Weighted clusters for the SU(5) Heisenberg model on the pyrochlore lattice

SU(5) spins, each with five colours, sit on the infinite pyrochlore lattice (corner-sharing tetrahedra). Its 3D cell has four sites (A1 to A4), and A2(0,0,−1) is A2 shifted by (0,0,−1) cells. Each cell's twelve bonds are equivalent, with J = 1: A1–A2, A1–A2(0,0,−1), A1–A3, A1–A3(1,0,0), A1–A4, A1–A4(0,1,0), A2–A3, A2–A3(1,0,1), A2–A4, A2–A4(0,1,1), A3–A4, A3–A4(−1,1,0).
H = Σ J Pᵢⱼ counts each bond once. Pᵢⱼ swaps two sites' colours. Bound the ground-state energy per site, e.

Bounds are rounded outwards (lower ones down, upper ones up), and a tiny safety margin can shift even round values. Unless stated otherwise, gaps and percentages come from the printed numbers.

Let p be the mean of ⟨P⟩ over the bonds. Then e = 3p. The contents of Young diagrams with at most five rows show 6p ≥ −4 on a six-arm star (A1, A2, A3, A4, A2(0,0,−1), A3(1,0,0), A4(0,1,0)). Multiplying by 0.5 gives e ≥ −2.0000.

Any state bounds e from above. These repeat a unit along the given cell vectors, perhaps with commuting or disjoint gates on top, so that interval arithmetic can evaluate them on the infinite lattice.
optimized unit | repeated by | e ≤
four unentangled spins | (1,0,0) (0,1,0) (0,0,1) | 10⁻⁶
one 4-site cluster | (1,0,0) (0,1,0) (0,0,1) | −1.1249
one 4-site cluster joined by two 2-site gates | (1,0,0) (0,1,0) (0,0,1) | −1.1249

For Anderson's cluster bound, spread one cell's total coupling, 12 for p, over the matching terms in a cluster, to make an operator W. Averaged over its symmetry copies, ⟨W⟩ = 4e in the ground state, so e ≥ λ/4 for its lowest eigenvalue λ. The weights can be tuned, and other terms added with weights that cancel over equivalent places, since neither changes that average. These are four of 20 clusters tried with tuned weights, each the best trade-off of bound and simplicity in its size range, except III, picked as a weaker contrast:
I, a triangle: A1, A2, A4
II, A1 with its six neighbours: A1, A2, A3, A4, A2(0,0,−1), A3(1,0,0), A4(0,1,0)
III, a tetrahedron with three of its twelve neighbours: A1, A2, A3, A4, A2(0,0,−1), A2(−1,0,−1), A2(0,−1,−1)
IV, A1 with its six neighbours and two further sites: A1, A2(0,0,−1), A3(1,0,0), A4(0,1,0), A2, A3, A4, A3(0,0,−1), A4(0,0,−1)

The table has certified lower bounds on e, with the number of free weights in brackets. The gap is from a row's best bound to the best trial state's energy, relative to 1.7249, that state's depth below the infinite-temperature energy 0.6.
cluster | sites | bonds | equal weights | tuned weights | added pair terms | added three-site terms | gap | seconds
I | 3 | 3 | −3.0001 | none free | none free | not run | 109% | <0.1
II | 7 | 12 | −2.5001 | −2.0001 (1) | none free | −2.0001 (2) | 51% | 0.5
III | 7 | 9 | −2.4908 | −2.3439 (2) | none free | −2.3378 (3) | 70% | 0.5
IV | 9 | 15 | −2.4401 | −1.9330 (9) | −1.9106 (15) | not run | 46% | 2
On IV, tuned weights close 39% of the gap from −2.4401 and added pair terms 1.7%.

Number the sites of IV from 1 to 9. Each row's terms share its weight evenly.
for | terms | equal weight | mean in a ground state of that W | tuned weight
p | 1–2 | 0.8 | −0.234 | 3.201
p | 1–3, 1–4 | 1.6 | −0.578 | 2.034
p | 1–5 | 0.8 | −0.773 | 1.442
p | 1–6, 1–7 | 1.6 | −0.773 | 2.885
p | 2–3, 2–4 | 1.6 | −0.913 | 0.632
p | 2–8, 2–9 | 1.6 | −0.832 | 1.861
p | 3–4 | 0.8 | −1.000 | 0.093
p | 5–6, 5–7 | 1.6 | −1.000 | −0.076
p | 6–7 | 0.8 | −1.000 | −0.039
p | 8–9 | 0.8 | −1.000 | −0.033
Equal weights let p be −1.000 on 3–4 but −0.234 on the equivalent 1–2. Tuning gives these two terms the weights 0.093 and 3.2, and both means become −0.644 in a mixture of the tuned W's lowest states. For the Young diagrams [3,3,1,1,1], [2,2,2,2,1], [5,1,1,1,1], [3,2,2,1,1], [4,2,1,1,1], W's lowest levels are −7.7320, −7.7320, −7.7315, −7.7154, −7.6988, and no other sector goes below the least of them. With these rounded weights, interval Cholesky factorization proves W ≥ −7.7321, so e ≥ −1.9331. The table's −1.9330 comes from a separate certificate, with the weights tuned to seven decimals.

That optimum still tells apart operators that the lattice makes equivalent. Added terms equalize the sets (a) and (b) in turn.
set | added terms | mean just before its turn | weight
(a) | P on 1–8, 1–9 | 0.173 | 0.425
(a) | P on 2–6, 2–7 | 0.123 | −0.003
(a) | P on 3–5, 4–5 | −0.153 | −0.156
(a) | P on 3–7, 4–6 | −0.153 | −0.186
(a) | P on 3–9, 4–8 | −0.125 | −0.08
(b) | P on 2–5 | 0.002 | 0.138
(b) | P on 3–6, 4–7 | −0.337 | −0.135
(b) | P on 3–8, 4–9 | −0.113 | −0.003
The ten earlier weights are now 2.453, 2.537, 1.42, 3.13, 0.813, 1.889, −0.041, −0.106, −0.052, −0.043. With this rounding, W ≥ −7.6429, so e ≥ −1.9108, a gain of 0.0223. With unrounded weights, the two steps bring 76% and 24% of the gain. The table's −1.9106 comes from a separate certificate, with the weights tuned to seven decimals.

The best lower bound is the table's entry for IV with added pair terms, whose certificate isn't printed. So −1.9106 ≤ e ≤ −1.1249, which is 1.1249 to 1.9106 below the unentangled state's 0.